A lower bound from overlapping impurity models for a 2×8 ladder in the Hubbard model

The 16 sites have one orbital each, and the 22 bonds are 1–2–…–8, 9–10–…–16, 1–9, 2–10, 3–11, 4–12, 5–13, 6–14, 7–15 and 8–16. The Hamiltonian is H = −t Σ hᵢⱼ + U Σ nᵢ↑nᵢ↓, where hᵢⱼ = Σσ (c†ᵢσ cⱼσ + h.c.) hops along a bond. Here t = 1 and U = 3, so energies are in units of t.

We bound E₀, the lowest energy of this finite lattice model with 14 electrons, by writing H as small impurity models plus free electrons.

Bounds are rounded outwards (lower ones down, upper ones up). Gaps and their percentages come from the printed numbers.

The one-electron levels are ±2.879, ±2.532, ±2, ±1.347, ±0.879, ±0.653, ±0.532 and 0 (twice), so 14 free electrons close a shell below a gap of 0.532. The best determinant found, which breaks spin symmetry with |n↑ − n↓| up to 0.66, gives −12.964 and a matrix-product state of bond dimension 320 gives E₀ ≤ −14.561. The difference, 1.597, serves as the correlation energy.

Let P be the spin-summed density matrix of free electrons at a temperature τ. For τ = 0.5, the best of seven tried for single sites, the chemical potential is −0.31 and the occupations, each rounded from its full value, are 1.99, 1.98, 1.93, 1.78, 1.52, 1.33, 1.22, 0.70 (×2), 0.32, 0.26, 0.17, 0.07, 0.02, 0.01 and under 0.01. In P, site i is tied to just one other orbital, its bath fᵢ ∝ Σ Pᵢⱼcⱼ over j ≠ i. Since 3n↑n↓ = 1.5(n − 1)² + 1.5(n − 1), we take from H, for each site, the two-orbital piece 1.5(nᵢ − 1)² − vΣσ(c†ᵢσfᵢσ + h.c.) + a(nᵢ − 1) + b(Σσ f†ᵢσfᵢσ − 1), with fᵢ normalized. What remains has no interaction, and the lowest energies of all the parts add up to a lower bound, although the fᵢ overlap. A piece's lowest energy is taken over all electron numbers. Below, fᵢ is row i of 100P, rounded and without its smallest entries, for the first of the equivalent sites; v, a and b are tuned; and the slack is the piece's mean in the symmetry-averaged trial state less its bound.

sites | fᵢ ∝ | v | a | b | energy ≥ | slack
1, 8, 9, 16 | 52c₉ + 47c₂ − 18c₁₁ + 9c₁₀ − 4c₁₂ + 3c₁₃ | 0.43 | 0.85 | 0.25 | −0.4255 | 0.126
2, 7, 10, 15 | 47c₁ + 46c₃ + 34c₁₀ − 14c₁₂ + 9c₉ + 5c₁₁ + 3c₄ − 3c₁₃ + 3c₁₄ | 0.4 | 0.83 | 0.19 | −0.3841 | 0.156
3, 6, 11, 14 | 46c₂ + 45c₄ + 37c₁₁ − 18c₉ − 15c₁₃ + 6c₁₂ + 5c₁₀ − 3c₁₄ + 3c₁₅ | 0.45 | 0.84 | 0.24 | −0.4569 | 0.139
4, 5, 12, 13 | 45c₃ + 45c₅ + 37c₁₂ − 15c₁₄ − 14c₁₀ + 6c₁₁ + 6c₁₃ − 4c₉ + 3c₂ − 3c₁₅ + 3c₁₆ | 0.48 | 0.82 | 0.19 | −0.5089 | 0.131

The 16 pieces add up to at least −7.1016. H's one-body matrix less theirs has eigenvalues e = −2.8543, −2.5963, −2.0241, −1.4577, −1.1041, −1.0498, −1.0454, −1.0416, −1.0380, −1.0307, −1.0057, −0.9796, −0.6960, −0.0649, 0.4748 and 0.6734, and the remainder is Σ e(n − 1) over those orbitals, plus (U/2)(14 − 16) = −3. With 14 electrons Σ e(n − 1) is at least −7.424, so E₀ ≥ −3 − 7.424 − 7.1016 = −17.5256. The 16 pieces' slacks add up to 2.208, which is 74% of the 2.9646 between this and the upper bound. The pieces take so much hopping that the gap at the Fermi level shrinks from 0.532 to almost nothing in the remainder.

With P unrounded, τ sets how far the baths reach. A piece can also be a bond with its baths (orthogonalized to it and each other), any one-body terms and tuned shares of U. Each bound is found and verified in about 0.1 s for sites and 1.2 s for bonds, and gaps are shares of the correlation energy.

τ | neighbours' share of Σ Pᵢⱼ², i ≠ j | E₀ ≥ from 16 sites | gap | E₀ ≥ from 22 bonds | gap
0.1 | 75% | −18.455 | 244% | −17.076 | 157%
0.2 | 81% | −18.036 | 218% | −16.758 | 138%
0.3 | 86% | −17.718 | 198% | −16.487 | 121%
0.5 | 92% | −17.488 | 183% | −16.135 | 99%
0.7 | 95% | −17.539 | 186% | −15.973 | 88%
1 | 98% | −17.755 | 200% | −15.902 | 84%
2 | 99.6% | −18.146 | 224% | −16.126 | 98%

At τ = 1, the 40 connected triples with their baths (up to six orbitals, 54 s) give E₀ ≥ −15.478, a gap of 57%. Without baths, the bounds and gaps are −21.647 (444%) for sites, −19.961 (338%) for bonds, −18.676 (258%) for triples and −16.973 (151%) for connected sets of four. At best, −15.478 ≤ E₀ ≤ −14.561. At other U, the best of those temperatures give:

U | best determinant | E₀ ≤ | τ | E₀ ≥ from sites | gap | τ | E₀ ≥ from bonds | gap
0.5 | −20.105 | −20.166 | 0.1 | −20.383 | 356% | 0.1 | −20.274 | 177%
1 | −18.567 | −18.810 | 0.2 | −19.541 | 301% | 0.1 | −19.191 | 157%
2 | −15.507 | −16.459 | 0.3 | −18.360 | 200% | 0.7 | −17.405 | 99%
4 | −11.078 | −13.066 | 0.7 | −16.809 | 188% | 1 | −14.762 | 85%
8 | −7.250 | −9.680 | 2 | −14.998 | 219% | 1 | −12.396 | 112%